20 + 10 unequal charges on the sphere S² with the Yukawa repulsion exp(−2r)/r

30 classical particles lie on the unit sphere in ℝ³: 20 of kind A with charge q = 1 and 10 of kind B with charge q = 3. A pair at chord distance r has the energy qq′ times exp(−2r)/r. Enclose the lowest total energy E₀.

Bounds are rounded outwards (lower ones down, upper ones up). Unless stated otherwise, gaps come from the printed bounds, and shares of the gap are rounded so that they add up.

Write exp(−2r)/r as f(t), with t = x·y = 1 − r²/2. The zonal polynomials of S² are P₁ = t, P₂ = (3t² − 1)/2, P₃ = (5t³ − 3t)/2, P₄ = (35t⁴ − 30t² + 3)/8, … By the addition theorem, Σ_ij z_i z_j P_k(t_ij) ≥ 0 for any weights z.

First take z = q. Then any h = Σ c_k P_k ≤ f with c₁, c₂, … ≥ 0 gives E₀ ≥ [2500c₀ − 110h(1)]/2, as Σq = 50 and Σq² = 110. That is the Delsarte–Yudin problem for M = 250/11 ≈ 22.727 equal particles. If their low multipoles vanished, a particle's partners would have Σ t^j = M⟨t^j⟩ − 1, with the uniform average ⟨t^j⟩, that is −1, 6.5758, −1, 3.5455, −1, 2.2468, … The best h of degree m touches f at the nodes t of their Gauss or Radau rule, with weights w, and proves 55 Σ w f. The table skips some m, and uses the unrounded t and w.
m | t (w) | f(t) | lower bound
1 | −0.046 (21.73) | 0.03832 | 45.7
2 | −1 (5.39), 0.269 (16.33) | 0.009158, 0.07367 | 68.8
3 | −0.602 (10.72), 0.495 (11.01) | 0.01558, 0.1333 | 89.8
4 | −1 (2.35), −0.337 (10.9), 0.594 (8.47) | 0.009158, 0.02323, 0.1827 | 100.2
5 | −0.794 (5.76), −0.083 (9.36), 0.659 (6.61) | 0.01194, 0.03577, 0.2325 | 106.71
7 | −0.902 (2.85), −0.499 (6.1), 0.111 (7.3), 0.695 (5.47) | 0.01037, 0.01809, 0.05210, 0.2689 | 109.56

A single h touches f at the same t for all pairs, whatever their charges. Instead give pairs of the kinds a and b their own h_ab = c_ab + Σ G_k[a, b] P_k ≤ f. If the matrices G_k are positive semidefinite, each multipole term T_k = ½ Σ_ij q_i q_j G_k[a_i, a_j] P_k(t_ij) is nonnegative, and E is a constant plus Σ_pairs qq′(f − h_ab) + Σ T_k. A certificate of degree 4, checked in interval arithmetic, is
h_AA = 0.11265 + 0.2427 P₁ + 0.2206 P₂ + 0.1561 P₃ + 0.0747 P₄
h_AB = 0.1098 + 0.2167 P₁ + 0.1861 P₂ + 0.116 P₃ + 0.0459 P₄
h_BB = 0.10415 + 0.1935 P₁ + 0.157 P₂ + 0.0868 P₃ + 0.0283 P₄
The G_k pass an exact positivity test, with determinants 3.6×10⁻⁶, 9.9×10⁻⁷, 9.3×10⁻⁵, 7.2×10⁻⁶. The constant is qq′c_ab for each pair, less ½q² Σ_k G_k[a, a] for each particle:
E₀ ≥ 190 × 0.11265 + 600 × 0.1098 + 405 × 0.10415 − 10 × 0.6941 − 45 × 0.4656 = 101.57125.

Semidefinite programs give the best certificates. The middle columns are the dual optimum's nearest shell with at least 0.05 partners, as t (partners), and are uncertified.
degree | A around A | A around B | B around B | lower bound | seconds
1 | 0.002 (19) | −0.038 (20) | −0.08 (9) | 45.8 | 0.07
2 | 0.335 (15.01) | 0.279 (14.46) | 0.221 (7.01) | 69.1 | 0.1
4 | 0.682 (8.99) | 0.605 (6.31) | 0.52 (4.31) | 101.6 | 0.2
6 | 0.8 (5.43) | 0.701 (4.25) | 0.586 (3.38) | 112.33 | 0.3
9 | 0.843 (2.49) | 0.732 (5.53) | 0.579 (2) | 114.892 | 0.4
15 | 0.84 (2.03) | 0.741 (5.82) | 0.607 (1.14) | 115.245 | 0.8
24 | 0.84 (2.01) | 0.741 (5.82) | 0.606 (1.13) | 115.247 | 1.6

The best of 800 numerical descents (point group C1) has its nearest pairs in these ranges (up to four in a row).
pairs | t (partners) | energy of all such pairs
A around A | 0.87 to 0.76 (2.8), 0.68 (0.1), 0.62 to −0.14 (7.8), −0.2 to −0.47 (3.7) | 24.585
A around B | 0.76 to 0.67 (4.6), 0.42 to 0.12 (4.2), 0.06 to −0.92 (11), −0.98 (0.2) | 62.180
B around B | 0.65 to 0.61 (2), 0.21 to 0.05 (2.6), −0.16 to −0.22 (0.8), −0.33 to −0.35 (0.6) | 28.760
So 115.247 ≤ E₀ ≤ 115.525. Relative to the upper bound, the gap is 5.2% with a single h of degree 7, and with matrices 60% at degree 1, 40% at 2, 12% at 4, 2.8% at 6, 0.55% at 9, 0.24% at 15 and 0.24% at 24.

From unrounded values, the last gap comes from f − h on AA pairs (19%), f − h on AB pairs (16%), T₂ (13%), f − h on BB pairs (10%) and other terms, each no larger (42% in all). In the degree-24 certificate, the top eigenvectors of G₁, G₂, …, times the charges, weight a B 2.48, 2.27, 2, 1.66, 1.27, 0.83, 0.33, −0.24 times as much as an A, against the charge ratio 3.